How much frustration a ferromagnet on a modulated face-centred cubic lattice survives, J = (−1, −0.5, −0.25, J₄)

Spins 1/2 sit on an infinite face-centred cubic lattice with a periodic pattern of couplings. Its 3D cell has three sites (A1 to A3), and A3(0,0,1) is A3 shifted by (0,0,1) cells. Each cell's 18 bonds form four symmetry classes:
class 1, J₁ = −1: A1–A2, A1–A3(0,0,1), A2–A3 (making chains)
class 2, J₂ = −0.5: A1–A2(1,0,0), A1–A2(1,−1,0), A1–A3(1,0,1), A1–A3(0,1,1), A2–A3(0,1,0), A2–A3(−1,1,0) (making a connected net)
class 3, J₃ = −0.25: A1–A1(1,0,0), A2–A2(1,−1,0), A3–A3(0,1,0) (making chains)
class 4, J₄ > 0: A1–A1(0,1,0), A1–A1(1,−1,0), A2–A2(1,0,0), A2–A2(0,1,0), A3–A3(1,0,0), A3–A3(1,−1,0) (making sheets)
H = Σ J Sᵢ·Sⱼ counts each bond once, with ħ = 1. Bound J₄*, the largest J₄ at which the fully polarized state is a ground state.

Bounds, including the single magnon's threshold, are rounded outwards (lower ones down, upper ones up). Gaps and percentages come from the printed bounds, but the figure after “at least” is the exact difference, rounded down.

Let p₁, p₂, p₃, p₄ average the singlet projector Π = 1/4 − S·S by class. A cell's energy exceeds the polarized state's by 3p₁ + 3p₂ + 0.75 p₃ − 6J₄p₄. Three spins obey aΠ₁₂ + bΠ₂₃ ≥ Π₁₃/(1/a + 1/b) for a, b > 0, like conductances in series. The path A1–A3(0,1,1)–A1(0,1,0) spans a class-4 bond. Sharing each ferromagnetic coupling among that path's symmetry copies gives 1/2 to its one class-1 bond and 1/2 to its one class-2 bond. So J₄* ≥ 1/(2 + 2) = 1/4.

To test a magnon, tilt the spins by small angles proportional to u = 3, 1, 1 on A1, A2, A3, changing sign with each step along the second axis. A bond's Π is then proportional to (Δu)², and by class Σ(Δu)² is 2 × 2² = 8, 4 × 2² + 2 × 4² = 48, 2 × 2² = 8 and 2 × 2² + 2 × 6² = 80. So J₄* ≤ (8 + 0.5 × 48 + 0.25 × 8)/80 = 17/40 = 0.425.

Each of these optimized states lies below the polarized one for J₄ over its entry, by interval arithmetic.
state | J₄* ≤
one magnon, with Bloch phases (0°, 163°, 65°) per cell | 0.422
twelve unentangled spins, repeated by (2,0,0) (1,0,−1) (0,2,0), with p₄ = 0.47 | 0.425
one 12-site cluster, repeated by (2,0,0) (1,0,−1) (0,2,0), with p₄ = 0.50 | 0.402
one 12-site cluster joined by three 4-site gates, repeated by (2,0,0) (1,0,−1) (0,2,0), with p₄ = 0.54 | 0.387
A search for compact bound states of two, three or four magnons found none that beats one magnon.

Spread the coefficients of 3p₁ + 3p₂ + 0.75 p₃ − 6J₄p₄ over a cluster to make an operator W, perhaps with added terms whose weights cancel over equivalent places. If W ≥ 0, then summing its symmetry copies shows that no state lies below the polarized one, so J₄* ≥ J₄. Here are six of 48 clusters tried with tuned weights, each the best trade-off of bound and simplicity in its size range, except V, picked as a weaker contrast:
I, a square with two of its 26 neighbours: A1, A2, A2(0,1,0), A1(0,1,0), A2(1,0,0), A1(−1,1,0)
II, a triangle with five of its 22 neighbours: A1, A2, A2(1,0,0), A1(0,1,0), A1(−1,1,0), A2(0,1,0), A2(1,−1,0), A2(−1,1,0)
III, A1 with ten of its twelve neighbours: A1, A1(0,−1,0), A1(−1,1,0), A1(0,1,0), A1(1,−1,0), A2(1,−1,0), A3(0,1,1), A2, A3(0,0,1), A2(1,0,0), A3(1,0,1)
IV, A1 with its twelve neighbours: A1, A1(−1,0,0), A1(1,0,0), A1(0,−1,0), A1(−1,1,0), A1(0,1,0), A1(1,−1,0), A2, A3(0,0,1), A2(1,−1,0), A3(0,1,1), A2(1,0,0), A3(1,0,1)
V, a class-3 bond with eleven of its 18 neighbours: A1, A1(1,0,0), A1(−1,0,0), A1(0,1,0), A1(1,−1,0), A2(1,0,0), A3(1,0,1), A2(1,−1,0), A3(0,1,1), A2(2,−1,0), A3(1,1,1), A1(1,1,0), A1(2,−1,0)
VI, A1 with its twelve neighbours and one further site: A1, A1(−1,0,0), A1(1,0,0), A1(0,−1,0), A1(−1,1,0), A1(0,1,0), A1(1,−1,0), A2, A3(0,0,1), A2(1,−1,0), A3(0,1,1), A2(1,0,0), A3(1,0,1), A1(−2,0,0)
The table has the best J₄ at which a search by Newton's method certified each, to 0.001, with the number of free weights in brackets.
cluster | sites | equal weights | tuned weights | added pair terms | added four-site terms | gap relative to 0.387 | seconds
I | 6 | 0.189 | 0.281 (3) | none free | none free | 27% | 0.3
II | 8 | 0.192 | 0.287 (14) | 0.287 (17) | 0.289 (44) | 25% | 1
III | 11 | 0.179 | 0.301 (9) | 0.308 (15) | 0.310 (36) | 20% | 8
IV | 13 | 0.239 | 0.305 (15) | 0.312 (26) | not run | 19% | 16
V | 13 | 0.275 | 0.298 (13) | 0.302 (23) | not run | 22% | 12
VI | 14 | 0.237 | 0.305 (16) | 0.313 (30) | not run | 19% | 32

At J₄ = 0.3, number the sites of III from 1 to 11 and share out these weights evenly:
Π, class 1, total 3: 2.52 over 1–8, 1–9; 0.48 over 4–7, 5–6
Π, class 2, total 3: 0.27 over 1–6, 1–7; 1.25 over 1–10, 1–11; −0.07 over 2–6, 3–7; 1.05 over 2–9, 3–8; 0.5 over 4–10, 5–11
Π, class 3, total 0.75: 0.5 over 2–5, 3–4; 0.25 over 6–8, 7–9
Π, class 4, total −1.8: −0.63 over 1–2, 1–3; −0.62 over 1–4, 1–5; −0.04 over 6–10, 7–11; −0.51 over 8–10, 9–11
Interval Cholesky factorization proves W ≥ 0.0036 outside the polarized multiplet, where it vanishes, so J₄* ≥ 0.3. The table's 0.301 comes from a separate certificate at that J₄, with the weights tuned to seven decimals.

The best lower bound is the table's entry for VI with added pair terms, whose certificate isn't printed. So 0.313 ≤ J₄* ≤ 0.387. Cluster VI closes 46% of the distance from 0.25 to 0.387. The softest single magnon found would put the threshold at 0.422, which the state of one 12-site cluster joined by three 4-site gates proves too high by at least 0.034.